Barta bounds for the 5dπ level of ClC²²⁺ at R = 1.5

An electron in ℝ³ has H = −½Δ − 17/r_A − 6/r_B in atomic units, with A and B fixed 1.5 apart. With ξ = (r_A+r_B)/1.5 and η = (r_B−r_A)/1.5, 5dπ is ρe^(iφ)f(ξ)g(η), in cylindrical ρ and φ, where f has 2 nodes and g has one node. We enclose its energy E without any integral.

Bounds are rounded outwards (lower ones down, upper ones up). Gaps come from the printed bounds.

For E = −(8/9)p², 2r_Ar_B(H−E) acts on fg as the sum of
X = −(ξ²−1)∂² − 4ξ∂ + p²(ξ²−1) − 34.5ξ and Y = −(1−η²)∂² + 4η∂ + p²(1−η²) − 16.5η.
X's third eigenvalue α and Y's second β grow with p and cancel at 5dπ, so α + β ≥ 0 at some p proves E ≥ −(8/9)p². Barta's inequality, applied between the nodes, keeps them within the ranges of Xf/f and Yg/g for trial functions with the right numbers of nodes. These ratios have poles unless Xf and Yg vanish at the nodes.

From below, take p = 3.115, t = (ξ−1)/(ξ+1) in [0,1), and f = (ξ+1)^(3.538) e^(−3.115ξ)h(t). Then Xf/f has the term (6.23×5.538 − 34.5)ξ ≥ 0.00174, and the rest is −29.1177 − 16.0554t − [t(1−t)²h″ + (2 − 7.384t − 7.076t²)h′]/h. Put h = (t−0.134)(t−0.3494)exp(∫v dt) with v ≈ 0.2519 − 0.0376t, which makes Xf vanish at 0.134 and 0.3494. That makes the rest
−8.9720 − 0.1347t + 0.3027t² − 0.1809t³ + 0.0218t⁴ − 0.0014t⁵,
whose turning and end values are −8.9720 at t = 0, −8.9898 at 0.30 and −8.9645 at 1. Adding the ξ term's 0.00174, α ≥ −8.989.
Put g = (η−0.717)exp(∫v dη) with v = ℓ + (η−0.717)(0.299), where ℓ ≈ 2.9512 has the least degree that makes Yg vanish at 0.717. Then Yg/g = 9.7032 − 16.5η − 9.7032η² − (1−η²)(7.7889 + 1.6366η + 0.0894η²) + 4η(2.7368 + 0.299η) − (−7.6340 − 5.9023η − 0.598η²), the last bracket coming from differentiating the factor (η−0.717). That is
9.5482 − 1.2872η − 0.2097η² + 1.6366η³ + 0.0894η⁴,
whose turning and end values are 9.0785 at η = −1, 9.9415 at −0.48, 9.0573 at 0.54 and 9.7774 at 1. So β ≥ 9.057, α + β ≥ 0.068, and E ≥ −(8/9)(3.115)² ≥ −8.626. Here and below, coefficients are shown rounded, but each step and value uses the exact ones.

From above, take p = 3.095, and f = (ξ+1)^(3.573) e^(−3.095ξ)h(t). Then Xf/f has the term (6.19×5.573 − 34.5)ξ ≤ −0.00313, and the rest is −29.2629 − 16.3393t − [t(1−t)²h″ + (2 − 7.234t − 7.146t²)h′]/h. Put h = (t−0.136)(t−0.3526)exp(∫v dt) with v ≈ 0.2699 − 0.0500t, which makes Xf vanish at 0.136 and 0.3526. That makes the rest
−9.4247 − 0.0055t + 0.2089t² − 0.2367t³ + 0.0320t⁴ − 0.0025t⁵,
whose turning and end values are −9.4247 at t = 0, −9.4247 at 0.01, −9.3995 at 0.65 and −9.4284 at 1. Adding the ξ term's −0.00313, α ≤ −9.402.
Put g = (η−0.715)exp(∫v dη) with v = ℓ + (η−0.715)(0.096), where ℓ ≈ 2.9257 has the least degree that makes Yg vanish at 0.715. Then Yg/g = 9.5790 − 16.5η − 9.5790η² − (1−η²)(8.2587 + 0.5486η + 0.0092η²) + 4η(2.8570 + 0.096η) − (−7.9917 − 5.8514η − 0.192η²)
= 9.3121 + 0.2310η − 0.7536η² + 0.5486η³ + 0.0092η⁴,
whose turning and end values are 7.7882 at η = −1, 9.3325 at 0.19, 9.2949 at 0.71 and 9.3473 at 1. So β ≤ 9.348, α + β ≤ −0.054, and E ≤ −(8/9)(3.095)² ≤ −8.514.

At p = 3.115, α's floor −8.989 becomes −12.27 with the node 0.134 at 0.124, −55.21 with the node 0.134 at 0.144, −52.32 with the node 0.3494 at 0.3394 and −11.47 with the node 0.3494 at 0.3594. At p = 3.115, β's floor 9.057 becomes 5.52 with the node 0.717 at 0.667, 5.74 with the node 0.717 at 0.767 and 7.02 without the coefficient 0.299. Without (ξ+1)^(3.538), Xf/f would fall like −22.04ξ and give no bound.

Tuning p, the nodes and the polynomials in the two exponents, of the listed degrees in t and η, gives these bounds on E. It starts from a fit to the finite-difference results below. The slack is how far the floors lie under α and β at the true p.
degrees | lower | upper | gap/(−E) | slack under α, β | time
2, 1 | −8.92 | −8.50 | 4.9% | 0.004, 1 | 0.1 s
2, 2 | −8.609 | −8.531 | 0.91% | 0.004, 0.3 | 0.1 s
3, 3 | −8.551 | −8.537 | 0.16% | 3×10⁻⁵, 0.05 | 0.1 s
3, 4 | −8.5422 | −8.5395 | 0.032% | 3×10⁻⁵, 0.009 | 0.1 s
4, 5 | −8.54059 | −8.54006 | 0.0062% | 4×10⁻⁶, 0.002 | 0.1 s
5, 7 | −8.5401913 | −8.5401844 | 8.1×10⁻⁵% | <10⁻⁶, 2×10⁻⁵ | 0.2 s

Finite differences, uncertified, give E ≈ −8.54019 and α = −β ≈ −9.318, with f vanishing at t ≈ 0.136 and 0.352 and g vanishing at η ≈ 0.715.